Ising model on the layered tetragonal lattice, with J₁, J₂, J₄, J₅ and h

The infinite layered tetragonal lattice consists of the integer points (x, y, z), with metric R² = 2x² + 2y² + 3z². Each site has a spin σ = ±1, and H = Σ J σᵢσⱼ − Σ h σᵢ, counting each pair once, with couplings labelled by symmetry class.

class | R² | example | pairs per site
1 | 2 | (0,0,0) to (1,0,0) | 2
2 | 3 | (0,0,0) to (0,0,1) | 1
4 | 5 | (0,0,0) to (1,0,1) | 4
5 | 7 | (0,0,0) to (1,1,1) | 4

Bound the ground-state energy per site, E₀, for (J₁, J₂, J₄, J₅, h) = (3, 1, 1, −1, 20), (2, 1, 1, 1, 18), (4, −4, 1, 1, 26), (6, 2, 4, 2, 1), (−4, −1, 1, 1, 2) and (−3, 1, −1, −2, 1).

With spatial averages M = ⟨σ⟩ and C = ⟨σᵢσⱼ⟩, the energy per site is E = 2J₁C₁ + J₂C₂ + 4J₄C₄ + 4J₅C₅ − hM. An inequality that holds in every state of a small cluster can be averaged over all the cluster's symmetry images. That makes it a linear constraint on these moments in any configuration, periodic or not. Below, a, b, c, … are the values on a cluster's sites, in order, and brackets give the classes of their pairs. Each step adds a constraint that the last optimum violates, and minimizes E again. The steps were picked from a wider search, with the final certificate known.

For (3, 1, 1, −1, 20), E = −20M + 6C₁ + C₂ + 4C₄ − 4C₅. Term by term, E ≥ −35 at the moments (M, C₁, C₂, C₄, C₅) = (1, −1, −1, −1, 1).
On the pair a (0,0,0), b (1,0,0) [in class 1], L₁ = ⟨(1−a)(1−b)⟩ = 1 − 2M + C₁ ≥ 0. It was −2 at the last optimum; now linear programming gives E ≥ −23 at (1, 1, −1, −1, 1).
On (0,0,0), (1,0,1) [in class 4], L₂ = ⟨(1−a)(1−b)⟩ = 1 − 2M + C₄ ≥ 0. It was −2; now E ≥ −15 at (1, 1, −1, 1, 1).
On (0,0,0), (0,0,1) [in class 2], L₃ = ⟨(1−a)(1−b)⟩ = 1 − 2M + C₂ ≥ 0. It was −2, but (0, −1, −1, −1, 1) still reaches −15.
On the right triangle a (0,0,0), b (1,0,0), c (0,0,1) [ab in class 1; ac in 2; bc in 4], ⟨(a+b+c)²⟩ = 3 + 2C₁ + 2C₂ + 2C₄ ≥ 1, as the sum is odd, so L₄ = 1 + C₁ + C₂ + C₄ ≥ 0. It was −2; now E ≥ −43/3 at (1/3, −1/3, −1/3, −1/3, 1).
On the rectangle a (0,0,0), b (1,0,0), c (0,0,1), d (1,0,1) [ab, cd in 1; ac, bd in 2; ad, bc in 4], ⟨(a+b+c+d−1)²⟩ = 5 − 8M + 4C₁ + 4C₂ + 4C₄ ≥ 1, so L₅ = 1 − 2M + C₁ + C₂ + C₄ ≥ 0. It was −2/3; now E ≥ −14 at (1/2, 0, 0, 0, 1).
The certificate is E + 14 = (11/2)L₁ + (7/2)L₂ + (1/2)L₃ + (1/2)L₅ + 4(1 − C₅), in which no term is negative. From above, a search of periodic cells suggests σ = −1 only at (0,0,0), with periods (1,1,1), (1,−1,1), (−1,1,1) (4-site cell). Per cell 4 of 8, 2 of 4, 8 of 16 and 0 of 16 pairs are antiparallel, which matches the optimum, so E₀ = −14.
Relative to the ordering energy (a uniformly random configuration’s energy minus this one’s), 14, the gap went 150%, 64%, 7.1%, 7.1%, 2.4%, 0, and dropping one constraint reopens it to 79% (L₁), 50% (L₂), 7.1% (L₃) or 2.4% (L₅). For general couplings the multipliers are (4J₁ − 2J₂ − 8J₄ + h)/4 on L₁, (8J₄ + h − 4J₁ − 2J₂)/4 on L₂, (2J₂ + h − 4J₁ − 8J₄)/4 on L₃, (4J₁ + 2J₂ + 8J₄ − h)/4 on L₅ and −4J₅ on (1 − C₅). Varying h alone, the proof holds for 18 ≤ h ≤ 22. Below 18 the structure is beaten by σ = −1 only where x + y ≡ 0 mod 2 (2-site cell), with moments (0, −1, 1, −1, 1). Above 22 it is beaten by σ = +1 everywhere, with moments (1, 1, 1, 1, 1).

For (2, 1, 1, 1, 18), E = −18M + 4C₁ + C₂ + 4C₄ + 4C₅. With L₁ to L₅, E ≥ −13 at (1, 1, 1, 1, −1).
On (0,0,0), (1,1,1) [in class 5], L₆ = ⟨(1−a)(1−b)⟩ = 1 − 2M + C₅ ≥ 0. It was −2; now E ≥ −11 at (0, −1, 1, −1, −1).
On (0,0,0), (0,1,0), (1,0,1) [ab in 1; ac in 4; bc in 5], (a+b+c)² ≥ 1 gives L₇ = 1 + C₁ + C₄ + C₅ ≥ 0. It was −2; now E ≥ −29/3 at (1/3, −1/3, 1/3, −1/3, −1/3).
On the rectangle a (0,0,0), b (0,1,0), c (1,0,1), d (1,1,1) [ab, cd in 1; ac, bd in 4; ad, bc in 5], ⟨(a+b+c+d−1)²⟩ = 5 − 8M + 4C₁ + 4C₄ + 4C₅ ≥ 1, so L₈ = 1 − 2M + C₁ + C₄ + C₅ ≥ 0. It was −2/3; now E ≥ −9 at (1/2, 0, 0, 0, 0).
The certificate is E + 9 = 2L₁ + 2L₂ + L₅ + 3L₆ + L₈. Take σ = −1 only where 2x + 2y + z ≡ 0 mod 4 (4-site cell). Per cell 4 of 8, 2 of 4, 8 of 16 and 8 of 16 pairs are antiparallel, which matches the optimum, so E₀ = −9.
Relative to the ordering energy, 9, the gap went 44%, 22%, 7.4%, 0, and dropping one constraint reopens it to 44% (L₁), 44% (L₂), 44% (L₆) or 7.4% (L₈). Dropping just L₅ costs nothing. The simpler choice of σ = −1 only where x + y + z ≡ 0 mod 2 (2-site cell) has moments (0, −1, −1, 1, −1), so the certificate's nonzero term is L₂ = 2, and it lies 2·2 = 4 above the lower bound.

For (4, −4, 1, 1, 26), E = −26M + 8C₁ − 4C₂ + 4C₄ + 4C₅. With L₁ to L₈, E ≥ −17 at (1/2, 0, 1, 0, 0).
The certificate is E + 17 = (13/2)L₁ + (5/2)L₂ + (5/2)L₆ + (3/2)L₈ + 4(1 − C₂). Take σ = −1 only at (0,0,0), with periods (0,0,1), (2,0,0), (0,2,0) (4-site cell). Per cell 4 of 8, 0 of 4, 8 of 16 and 8 of 16 pairs are antiparallel, which matches the optimum, so E₀ = −17.
Relative to the ordering energy, 17, dropping one constraint reopens the gap to 76% (L₁), 29% (L₂), 29% (L₆) or 5.9% (L₈). As M = 1/2 − (1/4)L₁ − (1/4)L₂ − (1/4)L₆ + (1/4)L₈, any configuration within ε of E₀ has 1/2 − (1/10)ε ≤ M ≤ 1/2 + (1/6)ε.

For (6, 2, 4, 2, 1), E = −M + 12C₁ + 2C₂ + 16C₄ + 8C₅. With L₁ to L₈, E ≥ −18 at (0, −1, 1, −1, 1).
The certificate is E + 18 = (3/2)L₄ + (1/2)L₅ + 8L₇ + 2(1 + C₁) + 6(1 + C₄). Take σ = −1 only where x + y ≡ 0 mod 2 (2-site cell). Per cell 4 of 4, 0 of 2, 8 of 8 and 0 of 8 pairs are antiparallel, which matches the optimum, so E₀ = −18.
Relative to the ordering energy, 18, dropping one constraint reopens the gap to 17% (L₄) or 83% (L₇). Dropping just L₅ costs nothing. As C₅ = 1 + L₇ − (1 + C₁) − (1 + C₄), and C₅ ≤ 1 always, any configuration within ε of E₀ has 1 − (1/2)ε ≤ C₅ ≤ 1.

For (−4, −1, 1, 1, 2), E = −2M − 8C₁ − C₂ + 4C₄ + 4C₅. With L₁ to L₈, E ≥ −17 at (0, 1, 1, −1, −1).
On the sites of L₄, (b+c−a)² ≥ 1 gives L₉ = 1 − C₁ − C₂ + C₄ ≥ 0. It was −2; now E ≥ −15 at (0, 1, −1, −1, −1).
The certificate is E + 15 = L₂ + L₉ + 7(1 − C₁) + 2(1 + C₄) + 4(1 + C₅). Take σ = −1 only where z ≡ 0 mod 2 (2-site cell). Per cell 0 of 4, 2 of 2, 8 of 8 and 8 of 8 pairs are antiparallel, which matches the optimum, so E₀ = −15.
Relative to the ordering energy, 15, the gap went 13%, 0, and dropping one constraint reopens it to 13% (L₉). Dropping just L₂ costs nothing. For general couplings the multipliers are h/2 on L₂, −J₂ on L₉, J₂ − 2J₁ on (1 − C₁), (2J₂ + 8J₄ − h)/2 on (1 + C₄) and 4J₅ on (1 + C₅). Varying h alone, the proof holds for 0 ≤ h ≤ 6.

For (−3, 1, −1, −2, 1), E = −M − 6C₁ + C₂ − 4C₄ − 8C₅. With L₁ to L₉, E ≥ −19 at (0, 1, −1, 1, 1).
On the sites of L₄, (a−b+c)² ≥ 1 gives L₁₀ = 1 − C₁ + C₂ − C₄ ≥ 0. It was −2; now E ≥ −18 at (1, 1, 1, 1, 1).
The certificate is E + 18 = (1/2)L₃ + (1/2)L₁₀ + (11/2)(1 − C₁) + (7/2)(1 − C₄) + 8(1 − C₅). Take σ = +1 everywhere. Per cell 0 of 2, 0 of 1, 0 of 4 and 0 of 4 pairs are antiparallel, which matches the optimum, so E₀ = −18.
Relative to the ordering energy, 18, the gap went 5.6%, 0, and dropping one constraint reopens it to 5.6% (L₁₀). Dropping just L₃ costs nothing. For general couplings the multipliers are h/2 on L₃, (2J₂ − h)/2 on L₁₀, (h − 4J₁ − 2J₂)/2 on (1 − C₁), (h − 2J₂ − 8J₄)/2 on (1 − C₄) and −4J₅ on (1 − C₅). Varying h alone, the proof holds for 0 ≤ h ≤ 2.

The searches whose results were kept took 0.8 s.